A one-dimensional cluster A₃BC with contact forces

The real line holds three bosons A of mass 1, one particle B of mass 1 and one particle C of mass 4. H = Σpᵢ²/2mᵢ + Σgᵢⱼδ(xᵢ − xⱼ) over ten pairs (ħ = 1), where g(AA) = −2, g(AB) = 1, g(AC) = −1 and g(BC) = −3. Is A₃BC stable, and where is the bottom E of its spectrum?

Decimal bounds, including those on the margin of stability, are rounded outwards (lower ones down, upper ones up). Percentages come from the printed bounds.

A pair of reduced mass μ has the cusp exp(−κ|x|), with κ = −μg: κ(AA) = 2 × 1/2 = 1, κ(AB) = −1 × 1/2 = −1/2, κ(AC) = 1 × 4/5 = 4/5 and κ(BC) = 3 × 4/5 = 12/5. So A₂ is bound at −½ × 1 × 2 = −1, AC is bound at −½ × 4/5 × 1 = −2/5 and BC is bound at −½ × 12/5 × 3 = −18/5.

Hall–Post: the internal kinetic energy is the sum of the pairs' relative ones with weights (mᵢ + mⱼ)/8, and each weight divides that pair's energy. Dropping the AB repulsion leaves E ≥ −3 × 1/(1/4) − 3 × (2/5)/(5/8) − (18/5)/(5/8) = −492/25 = −19.6800.

Barta: E is at least the least Hψ/ψ of any positive ψ. The product ψ of the ten cusps cancels every δ, and decays in each gap at the rate a = Σκ of the pairs spanning it. With vᵢ = −∂ᵢ ln ψ/mᵢ, the ten orderings up to reflection have
ordering | a | v | Hψ/ψ = −Σ½mv² | probability
AAABC | 23/10, 13/5, 9/10, 24/5 | −23/10, −3/10, 17/10, −39/10, 6/5 | −731/50 | 0.1048
AAACB | 23/10, 13/5, 9/10, 9/10 | −23/10, −3/10, 17/10, 0, 9/10 | −227/50 | 0.5590
AABAC | 23/10, 13/5, 11/2, 24/5 | −23/10, −3/10, −29/10, 7/10, 6/5 | −501/50 | 0.0172
AABCA | 23/10, 13/5, 11/2, 23/10 | −23/10, −3/10, −29/10, 4/5, 23/10 | −541/50 | 0.0358
AACAB | 23/10, 13/5, 21/5, 9/10 | −23/10, −3/10, −2/5, 33/10, 9/10 | −443/50 | 0.1198
AACBA | 23/10, 13/5, 21/5, 23/10 | −23/10, −3/10, −2/5, 19/10, 23/10 | −373/50 | 0.0469
ABAAC | 23/10, 21/5, 11/2, 24/5 | −23/10, −19/10, −13/10, 7/10, 6/5 | −421/50 | 0.0106
ABACA | 23/10, 21/5, 11/2, 23/10 | −23/10, −19/10, −13/10, 4/5, 23/10 | −461/50 | 0.0222
ACAAB | 23/10, 11/2, 21/5, 9/10 | −23/10, −4/5, 13/10, 33/10, 9/10 | −531/50 | 0.0566
BAAAC | 9/10, 21/5, 11/2, 24/5 | −9/10, −33/10, −13/10, 7/10, 6/5 | −491/50 | 0.0271
The least value, in AAABC, proves E ≥ −731/50 = −14.6200. The probabilities go as 1/Πa, and averaging with their unrounded values gives E ≤ −101407/14080 ≤ −7.2022.

The v need not be a gradient. Squaring ∂ᵢ + mᵢvᵢ proves E ≥ −max Σ½mv² whenever the separation speeds of two neighbours, before and after their exchange, add up to at least −2g: 4 for AA, −2 for AB, 2 for AC and 6 for BC. The optimum rounds to this, with v reversed and negated in mirror images.
ordering | v | Σ½mv²
AAABC | −2.12, −0.12, 1.88, −2.6, 0.73 | 8.4674
AAACB | −2.83, −0.83, 1.17, −0.04, 2.63 | 8.495
AABAC | −2.3, −0.3, −2.36, 0.12, 1.22 | 8.4588
AABCA | −2.12, −0.12, −2.64, 0.8, 1.7 | 8.4642
AACAB | −2.58, −0.58, −0.16, 3.05, 0.72 | 8.45805
AACBA | −2.37, −0.37, −0.45, 2.11, 2.44 | 8.48475
ABAAC | −2.4, −1.56, −1.5, 0.5, 1.25 | 8.4718
ABACA | −2.29, −1.78, −1.26, 0.82, 2.07 | 8.4873
ACAAB | −2.3, −0.56, 1.02, 3.02, 0.51 | 8.48265
BAAAC | −0.4, −3.24, −1.24, 0.76, 1.02 | 8.4672
In AAACB, for instance, AA has 2 × 2 = 4, AC has −1.21 + 3.21 = 2 with AACAB and CB has 2.67 + 3.33 = 6 with AAABC. Hence E ≥ −8.495.

For an upper bound, let the rate in a gap depend freely on the two groups that it separates: a = 2.4 for A–A₂BC, 1.7 for B–A₃C, 4.4 for C–A₃B, 3 for A₂–ABC, 4.5 for AB–A₂C, 5.4 for AC–A₂B and 1.6 for BC–A₃.
ordering | probability, rounded to sum to 1 | v | Σ½mv² | contacts Σga
AAABC | 0.1361 | −2.4, −0.6, 1.4, −2.8, 1.1 | 10.38 | −4.8 − 6 + 1.6 − 13.2 = −22.4
AAACB | 0.3521 | −2.4, −0.6, 1.4, −0.025, 1.7 | 5.486 | −4.8 − 6 − 1.6 − 5.1 = −17.5
AABAC | 0.0403 | −2.4, −0.6, −2.4, 1, 1.1 | 8.860 | −4.8 + 3 + 5.4 − 4.4 = −0.8
AABCA | 0.0739 | −2.4, −0.6, −2.4, 0.75, 2.4 | 9.945 | −4.8 + 3 − 16.2 − 2.4 = −20.4
AACAB | 0.1252 | −2.4, −0.6, −0.375, 2.8, 1.7 | 8.706 | −4.8 − 3 − 4.5 + 1.7 = −10.6
AACBA | 0.0887 | −2.4, −0.6, −0.375, 2.1, 2.4 | 8.426 | −4.8 − 3 − 13.5 + 2.4 = −18.9
ABAAC | 0.0269 | −2.4, −2.1, −0.9, 1, 1.1 | 8.410 | 2.4 + 4.5 − 10.8 − 4.4 = −8.3
ABACA | 0.0493 | −2.4, −2.1, −0.9, 0.75, 2.4 | 9.495 | 2.4 + 4.5 − 5.4 − 2.4 = −0.9
ACAAB | 0.0696 | −2.4, −0.75, 0.9, 2.8, 1.7 | 9.775 | −2.4 − 5.4 − 9 + 1.7 = −15.1
BAAAC | 0.0379 | −1.7, −2.8, −0.9, 1, 1.1 | 8.690 | 1.7 − 9 − 10.8 − 4.4 = −22.5
The unrounded entries give E ≤ −7.9479, and sums of 3, 8 and 24 such functions, with identical particles told apart and then symmetrized, give −8.0260, −8.1056 and −8.1313 (4.3 s).

Against E ≤ −8.1313, relative gaps are 142% for Hall–Post, 80% for Barta and 4.2% for the unrounded v, whose bound is −8.4759 (40 ms). Dropping the AB repulsion lowers that to −10.680. Uncertified, the optimum's multipliers (and the trial state) give probability 0.261 (0.301) to AAACB, 0.233 (0.153) to AAABC and 0.170 (0.133) to AACAB, the trial state's three likeliest orderings, while ⟨δ⟩ is 1.48 (1.43) for AA, 0.29 (0.56) for AB, 1.15 (1.15) for AC and 1.83 (1.98) for BC.

The same bound on the fragments gives thresholds of −38/5 for BC + A₃, at least −7.0096 for B + A₃C, at least −4.8537 for A + A₂BC, at least −4.6368 for A₂ + ABC, at least −4.0001 for C + A₃B, at least −2.4020 for AB + A₂C and at least −1.4001 for AC + A₂B. So A₃BC is stable, by at least 0.5313 and at most 0.8759, against BC + A₃.